The scattering parameter of the tail 1/r⁷ − 1/r¹⁴ outside a hard core in four dimensions, ℓ = 0, bounded by its Born series

In the continuum in four dimensions, H = −∇² + g v(r) (ħ = 1, mass ½), with v(r) = 1/r⁷ − 1/r¹⁴ outside a hard core at r = 1, where the wavefunction vanishes. At zero energy and ℓ = 0 the radial function R approaches 1 − a/r². How tightly do N Born terms confine a at g = 1500 and g = −40, and what changes with ℓ = 1?

Bounds are rounded outwards (lower ones down, upper ones up), as is the limit on the eigenvalues x, but coefficients in formulas go to the nearest. Percentages, except shares of μ, come from the printed numbers.

Expand r²R = Σ(−g)ⁿfₙ from the free solution f₀ = r² − 1. Later orders are bounded and solve −fₙ₊₁″ + fₙ₊₁′/r = v fₙ with fₙ₊₁(1) = 0. Then a = 1 + m₀g − m₁g² + m₂g³ − …, with mₙ = fₙ₊₁(∞).

v f₀ = 1/r⁵ − 1/r⁷ − 1/r¹² + 1/r¹⁴
f₁ = 1/28 − 1/(15r³) + 1/(35r⁵) + 1/(120r¹⁰) − 1/(168r¹²)
m₀ = 1/28 ≈ 0.03571429
m₁ ≈ 0.0003935741, m₂ ≈ 5.566645×10⁻⁶, m₃ ≈ 8.135244×10⁻⁸, m₄ ≈ 1.196148×10⁻⁹, m₅ ≈ 1.760924×10⁻¹¹, m₆ ≈ 2.593053×10⁻¹³

These are moments of a positive measure μ on the eigenvalues x of the Birman–Schwinger kernel K = √v (−∇²)⁻¹ √v, and a − 1 = ∫ g dμ/(1 + gx). Here Tr K = 19/840 ≈ 0.022619 and Tr K² = 22727/98760480 ≈ 0.00023012, which exceeds each x², so 0 < x < 1/65. For g > −65, Jensen's inequality for dμ shows that 1 + (g/28)/(1 + 0.0110201g) is below a for repulsion and above it for attraction. For x dμ it gives a ≤ 1 + g/28 − 0.000393574g²/(1 + 0.0141438g). For (1 − 65x)dμ, whose mean is (m₁ − 65m₂)/(m₀ − 65m₁) ≈ 0.00313287, it gives a ≥ 1 + 0.0127228g/(1 + 0.00313287g) + 0.0229915g/(1 + g/65). With m₀m₂ − m₁² ≈ 4.3908×10⁻⁸, m₀m₃ − m₁m₂ ≈ 7.1456×10⁻¹⁰ and m₁m₃ − m₂² ≈ 1.0307×10⁻¹², the two-point Gauss rule sharpens the first formula to 1 + (g/28 + 0.000187636g²)/(1 + 0.0162739g + 0.0000234733g²). Decimals are shown rounded, while these formulas, the Born sums and the bounds use unrounded ones. The tables use such rules for N moments, fixing nodes at the ends of the range as needed (Radau, Lobatto), and gaps are relative to a − 1 as found by direct integration.

At g = 1500 the series diverges, its radius being below m₀/m₁ ≈ 90.74:
N | Born sum | lower | upper | gap
1 | 54.57 | 3.22 | 54.6 | 673%
2 | −831.0 | 4.05 | 17.80 | 180%
3 | 17960 | 5.78 | 14.72 | 117%
4 | −393900 | 7.08 | 12.97 | 77%
5 | 8689000 | 7.25 | 9.53 | 30%
6 | −1.919×10⁸ | 8.36 | 9.44 | 14%
7 | 4.239×10⁹ | 8.39 | 8.726 | 4.4%
Direct integration (uncertified) gives 8.632, so the upper bound has 74% of the slack at N = 4.

At g = −40 the sector has no bound state, since 40 < 65:
N | Born sum | lower | upper | gap
1 | −0.4286 | −2.72 | −0.42 | 79%
2 | −1.058 | −2.07 | −1.55 | 18%
3 | −1.415 | −1.973 | −1.878 | 3.3%
4 | −1.623 | −1.941 | −1.9186 | 0.77%
5 | −1.745 | −1.9234 | −1.920732 | 0.091%
6 | −1.817 | −1.92094 | −1.9208123 | 0.0044%
Direct integration (uncertified) gives −1.9208143, so the four-term sum misses by 10% and the Gauss rule by 0.076%.

With ℓ = 1, R approaches r − a/r³, r³R = Σ(−g)ⁿfₙ, f₀ = r⁴ − 1 and −fₙ₊₁″ + 3fₙ₊₁′/r = v fₙ with fₙ₊₁(1) = 0:
v f₀ = 1/r³ − 1/r⁷ − 1/r¹⁰ + 1/r¹⁴
f₁ = 497/2880 − 1/(5r) + 1/(45r⁵) + 1/(96r⁸) − 1/(192r¹²)
m₀ = 497/2880 ≈ 0.1725694
m₁ ≈ 0.0006227986, m₂ ≈ 5.602766×10⁻⁶, m₃ ≈ 5.499200×10⁻⁸
Now Tr K = 49/2880 ≈ 0.017014 and Tr K² = 21751/197406720 ≈ 0.00011018, so 0 < x < 1/95. For g > −95, 1 + 0.122710g/(1 + 0.000798351g) + 0.0498591g/(1 + g/95) ≤ a ≤ 1 + 497g/2880 − 0.000622799g²/(1 + 0.00899611g). At g = 1500 that is 89 ≤ a ≤ 164, around the integrated 130, a gap of 58% instead of 117%. The Gauss rule 1 + (497g/2880 + 0.00116568g²)/(1 + 0.0103638g + 4.93611×10⁻⁶ g²) gives a ≥ 105. Numerically, the largest x is 1/99.56 instead of 1/67.90, and its share of μ 31% instead of 71%.